Weighted clusters for a compass–Heisenberg-type model on the kagome lattice with fully connected hexagons, K = (1, 1, 1), J = 1

Spins 1/2 with Pauli matrices σ = (X, Y, Z) sit on the infinite kagome lattice with fully connected hexagons. Its 2D cell has three sites (A1 to A3), and A2(0,1) is A2 shifted by (0,1) cells. Each cell's 15 bonds form three symmetry classes:
class 1, K₁ = 1: x-bonds A1–A2, A1–A2(0,1), A1–A3, A1–A3(−1,1), A2–A3, A2–A3(−1,0) (making a connected net)
class 2, K₂ = 1: y-bonds A1–A2(1,0), A1–A2(−1,1), A1–A3(−1,0), A1–A3(0,1), A2–A3(0,−1), A2–A3(−1,1) (second neighbours, making separate nets)
class 3, K₃ = 1: x-bonds A1–A1(1,0), A2–A2(1,−1), A3–A3(0,1) (diameters of the hexagons, making chains)
H = Σ K σᵞᵢσᵞⱼ + J Σ σᵢ·σⱼ counts each bond once, with J = 1. Here γ is the bond's own axis. Bound the ground-state energy per site, e.

Bounds are rounded outwards (lower ones down, upper ones up). Gaps and percentages come from the printed numbers.

Let k₁, k₂, k₃ be the means of ⟨σᵞσᵞ⟩ over each class and c₁, c₂, c₃ those of ⟨σ·σ⟩ over each class. Then e = 2k₁ + 2k₂ + k₃ + 2c₁ + 2c₂ + c₃. One bond is diagonal in Bell states, with levels −4, 0, 2, 2. Term by term, e ≥ −5 × 4 = −20.0000.

Any state bounds e from above. These repeat a unit along the given cell vectors, perhaps with commuting or disjoint gates on top, so that interval arithmetic can evaluate them on the infinite lattice.
optimized unit | repeated by | e ≤
twelve unentangled spins | (2,0) (0,2) | −2.6666
twelve spins with 60 commuting gates exp(−iθSᶻSᶻ), one a bond, in local axes | (2,0) (0,2) | −3.2901
one 12-site cluster | (2,0) (0,2) | −3.1740
one 12-site cluster joined by three 4-site gates | (2,0) (0,2) | −3.3014

For Anderson's cluster bound, spread one cell's total couplings, 6 for k₁, 6 for k₂, 3 for k₃, 6 for c₁, 6 for c₂ and 3 for c₃, over the matching terms in a cluster, to make an operator W. Averaged over its symmetry copies, ⟨W⟩ = 3e in the ground state, so e ≥ λ/3 for its lowest eigenvalue λ. The weights can be tuned, and other terms added with weights that cancel over equivalent places, since neither changes that average. These are six of 50 clusters tried with tuned weights, each the best trade-off of bound and simplicity in its size range, except IV, picked as a weaker contrast:
I, a 5-site simplex: A1, A3, A1(1,0), A2(1,0), A3(0,1)
II, a 6-site simplex with one of its 24 neighbours: A1, A3, A1(1,0), A2(1,0), A2(0,1), A3(0,1), A2
III, a 5-site simplex with four of its 22 neighbours: A1, A3, A1(1,0), A2(1,0), A3(0,1), A2(0,1), A2(2,−1), A3(1,0), A1(1,−1)
IV, a class-2 triangle with six of its 18 neighbours: A1, A2(1,0), A3(0,1), A3, A1(1,0), A2(0,1), A1(−1,0), A3(0,2), A2(2,−1)
V, A1 with its ten neighbours: A1, A1(1,0), A1(−1,0), A2, A3, A2(0,1), A3(−1,1), A2(1,0), A3(−1,0), A3(0,1), A2(−1,1)
VI, A1 with its ten neighbours and two further sites: A1, A1(1,0), A1(−1,0), A1(2,0), A1(−2,0), A2, A3, A2(0,1), A3(−1,1), A2(1,0), A3(−1,0), A3(0,1), A2(−1,1)

The table has certified lower bounds on e, with the number of free weights in brackets. The gap is from a row's best bound to the best trial state's energy, relative to that energy's magnitude, 3.3014.
cluster | sites | bonds by class | equal weights | tuned weights | added pair terms | added four-site terms | gap | seconds
I | 5 | 4+4+2 | −5.0019 | −4.9968 (6) | −4.9876 (12) | −4.9780 (27) | 51% | 0.1
II | 7 | 8+6+3 | −4.9532 | −4.4100 (14) | −4.3899 (28) | −4.3592 (157) | 32% | 2
III | 9 | 10+9+4 | −4.8269 | −3.9996 (22) | −3.9774 (53) | not run | 20% | 2
IV | 9 | 6+6+6 | −5.1083 | −4.7901 (4) | −4.7427 (8) | −4.7387 (32) | 44% | 4
V | 11 | 14+12+6 | −4.2222 | −3.7726 (14) | −3.7497 (34) | not run | 14% | 4
VI | 13 | 14+12+8 | −4.4934 | −3.7557 (16) | −3.7251 (47) | not run | 13% | 23
On VI, tuned weights close 62% of the gap from −4.4934 and added pair terms 2.6%. The 7 sites of II beat the 9 of IV by 0.3795.

Number the sites of IV from 1 to 9. Each row's terms share its weight evenly.
for | terms | equal weight | mean in a ground state of that W | tuned weight
k₁ | 1–4, 1–6, 2–4, 2–5, 3–5, 3–6 | 6 | −0.308 | 6
k₂ | 1–2, 1–3, 2–3 | 3 | −0.272 | 3.3
k₂ | 4–5, 4–6, 5–6 | 3 | −0.330 | 2.7
k₃ | 1–5, 2–6, 3–4 | 1.5 | 0.285 | 2.1
k₃ | 1–7, 2–9, 3–8 | 1.5 | −0.556 | 0.9
c₁ | 1–4, 1–6, 2–4, 2–5, 3–5, 3–6 | 6 | −0.861 | 6
c₂ | 1–2, 1–3, 2–3 | 3 | −0.759 | 0.6
c₂ | 4–5, 4–6, 5–6 | 3 | −0.984 | 5.4
c₃ | 1–5, 2–6, 3–4 | 1.5 | 0.838 | 2.5
c₃ | 1–7, 2–9, 3–8 | 1.5 | −1.419 | 0.5
Equal weights let c₃ be −1.419 on 1–7 but 0.838 on the equivalent 1–5. Tuning gives these two terms the weights 0.17 and 0.83, and both means become −0.890 in a mixture of the tuned W's lowest states. With these rounded weights, interval Cholesky factorization proves W ≥ −14.3717, so e ≥ −4.7906. The table's −4.7901 comes from a separate certificate, with the weights tuned to seven decimals.

That optimum still tells apart operators that the lattice makes equivalent. Added terms equalize the set below, the best of up to four tried, using one of the four further free weights.
added terms | mean beforehand | weight
Y₁Y₅, Y₃Y₄, Y₂Y₆ | 0.001 | 4.4
Y₂Y₉, Y₃Y₈, Y₁Y₇ | −0.070 | −4.4
The ten earlier weights are now 6, 3.1, 2.9, 3.8, −0.8, 6, 2.3, 3.7, 0.4, 2.6. With this rounding, W ≥ −14.2282, so e ≥ −4.7428, a gain of 0.0478. The table's −4.7427 comes from a separate certificate, with all eight free weights tuned to seven decimals.

The best lower bound is the table's entry for VI with added pair terms, whose certificate isn't printed. So −3.7251 ≤ e ≤ −3.3014, which is 0.6348 to 1.0585 below the unentangled state's −2.6666.
uncertified mean | optimum of cluster VI | best trial state | difference × coefficient in e
k₁ | −0.2811 | −0.3022 | −0.0422
k₂ | −0.1892 | −0.0969 | 0.1846
k₃ | −0.6497 | −0.7970 | −0.1473
c₁ | −0.4106 | −0.4429 | −0.0646
c₂ | −0.0681 | 0.1302 | 0.3966
c₃ | −1.1772 | −1.0808 | 0.0964
The last column adds up to 0.4235, which differs from cluster VI's gap of 0.4237 owing to rounding.

Retuning cluster V, without added terms, at other values of J gives these bounds, beside some of its uncertified means:
J | e ≥ | c₁ | c₂ | c₃
0.25 | −2.2845 | −0.35 | 0.10 | −1.21
0.5 | −2.7445 | −0.39 | 0.06 | −1.28
0.75 | −3.2460 | −0.41 | 0.03 | −1.30
1.25 | −4.3159 | −0.43 | −0.03 | −1.29
1.5 | −4.8710 | −0.43 | −0.05 | −1.27
2 | −6.0061 | −0.43 | −0.10 | −1.23
Used as a trial state at another J, the original ground state has energy e + (2c₁ + 2c₂ + c₃)(J − 1), which can't be below that row's bound. Since e ≤ −3.3014, J = 2 gives 2c₁ + 2c₂ + c₃ ≥ (−6.0061 + 3.3014)/1 ≥ −2.705 and J = 0.25 gives 2c₁ + 2c₂ + c₃ ≤ (−2.2845 + 3.3014)/(−0.75) ≤ −1.355.